Building a superpotential for a sum of two powers, one function at a time

In the continuum in three dimensions, H = −∇² + V(r) (ħ = 1, mass ½), with V(r) = √r − 0.2/√r. Bound the lowest level E with ℓ = 0 and with ℓ = 1 by factorizing H. Errors are relative to the kinetic energy.

Bounds are rounded outwards (lower ones down, upper ones up). Errors come from the printed numbers, unless stated otherwise.

For ℓ = 0 and any φ(r), let A = d/dr − 1/r + φ. On reduced radial functions H = A†A + L, where L = V + φ′ + 2φ/r − φ², so E ≥ inf L (Barta), as A†A ≥ 0. If the solution of Au = 0 has a finite norm and energy, it gives the upper bound ⟨L⟩. Maximizing inf L is a convex problem. Of 29 candidate terms, each step adds the one that does best and can be rounded and proved in interval arithmetic, with near ties going to the shorter formula. A few of the others, picked by rank, are compared with it, using unrounded and uncertified optima. The tables give each step's bounds, L at a few radii, and the time to round and prove the lower bound. Errors are measured from the middle of the node count's interval.

1. Alone, r^(1/4) leaves an error of 27%. Using a constant instead would make it 1.8 times as large, and using 1/(5 + r) instead would make it 2.7 times as large. With φ = 0.5r^(1/4), L = 1.125/r^(3/4) − 0.2/√r + 0.75√r ≥ 1.58, tightest at r ≈ 1.7. Here u = r exp(−0.4r^(5/4)).
2. Adding r/√(25 + r²) removes 88% of the error. That gain would be 96% as large with r/(25 + r²), 5.3% with 1/(5 + r) and under 1% with 1/r. With φ = 0.26r^(1/4) + 0.81r/√(25 + r²), L = 0.585/r^(3/4) − 0.2/√r + 0.9324√r + 2.43/√(25 + r²) − 0.4212r^(5/4)/√(25 + r²) − 0.6561r²/(25 + r²) − 0.81r²/(25 + r²)^(3/2) ≥ 1.673, tightest at r ≈ 1.3 and 3.9. Here u = r exp(−0.208r^(5/4) − 0.81√(25 + r²)).
3. Adding r/√(1 + r²) removes 83% of the error. That gain would be 86% as large with r e^(−0.25r²), 6.7% with 1/(1 + r) and under 1% with 1/r. With φ = 0.088r^(1/4) + 0.89r/√(25 + r²) + 0.1832r/√(1 + r²), φ′ = 0.022/r^(3/4) + 22.25/(25 + r²)^(3/2) + 0.1832/(1 + r²)^(3/2) and L ≥ 1.6836, tightest at r ≈ 1.4 and 3.2.

A validated node count gives 1.6858183 < E < 1.6858184, with a kinetic energy near 0.397.
step | lower | error | upper | error | L(0.3) | L(1.1) | L(2.1) | L(3.3) | L(5) | time
1 | 1.58 | 27% | 1.698 | 3.1% | 2.821 | 1.643 | 1.594 | 1.712 | 1.924 | 10 ms
2 | 1.673 | 3.2% | 1.68618 | 0.091% | 2.052 | 1.676 | 1.679 | 1.675 | 1.683 | 40 ms
3 | 1.6836 | 0.56% | 1.685871 | 0.013% | 1.6861 | 1.6844 | 1.6850 | 1.6837 | 1.7091 | 90 ms

Refitting without one term multiplies the final unrounded error by ∞ (r^(1/4)), 47 (r/√(25 + r²)) and 5.7 (r/√(1 + r²)). At step 3 the dual optimum (uncertified), the lowest-energy distribution that these terms can't rule out, puts probabilities 0.03, 0.50 and 0.47 at r ≈ 0.368, 1.35 and 3.20. Its ⟨r⟩ ≈ 2.19 and ⟨V⟩ ≈ 1.29 compare with the true 2.19 and 1.29.

For ℓ = 1, L = V + φ′ + 4φ/r − φ².

1. Alone, r^(1/4) leaves an error of 15%. Using a constant instead would make it 1.8 times as large, and using 1/(10 + r) instead would make it 2.5 times as large. With φ = 0.5r^(1/4), L = 2.125/r^(3/4) − 0.2/√r + 0.75√r ≥ 2.115, tightest at r ≈ 3.0. Here u = r² exp(−0.4r^(5/4)).
2. Adding r/(100 + r²) removes 93% of the error. That gain would be about as large with r e^(−0.1r). With φ = 0.22r^(1/4) + 13.01r/(100 + r²), L = 0.935/r^(3/4) − 0.2/√r + 0.9516√r + 65.05/(100 + r²) − 5.7244r^(5/4)/(100 + r²) − 195.2801r²/(100 + r²)² ≥ 2.1823, tightest at r ≈ 2.1 and 4.5. Here u = r² (100 + r²)^(−6.505) exp(−0.176r^(5/4)).
3. Adding r/(4 + r²) removes 38% of the error. That gain would be 91% as large with r e^(−r²). With φ = 0.08r^(1/4) + 16.5r/(100 + r²) + 0.363r/(4 + r²), L = 0.34/r^(3/4) − 0.2/√r + 0.9936√r + 1.815/(4 + r²) − 0.05808r^(5/4)/(4 + r²) + 82.5/(100 + r²) − 2.64r^(5/4)/(100 + r²) − 0.857769r²/(4 + r²)² − 11.979r²/((100 + r²)(4 + r²)) − 305.25r²/(100 + r²)² ≥ 2.1841, tightest at r ≈ 2.2 and 4.2.

A validated node count gives 2.187025 < E < 2.187026, with a kinetic energy near 0.483.
step | lower | error | upper | error | L(0.9) | L(2.2) | L(3.3) | L(4.7) | L(7) | time
1 | 2.115 | 15% | 2.1956 | 1.8% | 2.800 | 2.154 | 2.120 | 2.199 | 2.403 | 10 ms
2 | 2.1823 | 0.98% | 2.18717 | 0.030% | 2.2838 | 2.1824 | 2.1845 | 2.1826 | 2.2275 | 40 ms
3 | 2.1841 | 0.61% | 2.18724 | 0.044% | 2.1875 | 2.1842 | 2.1849 | 2.1853 | 2.2429 | 70 ms

At step 3 the dual optimum (uncertified), the lowest-energy distribution that these terms can't rule out, puts probabilities 0.010, 0.369 and 0.621 at r ≈ 0.753, 2.06 and 4.27. Its ⟨r⟩ ≈ 3.42 and ⟨V⟩ ≈ 1.71 compare with the true 3.42 and 1.70.

These factorizations alone put the excitation energy between 0.4982 and 0.5036.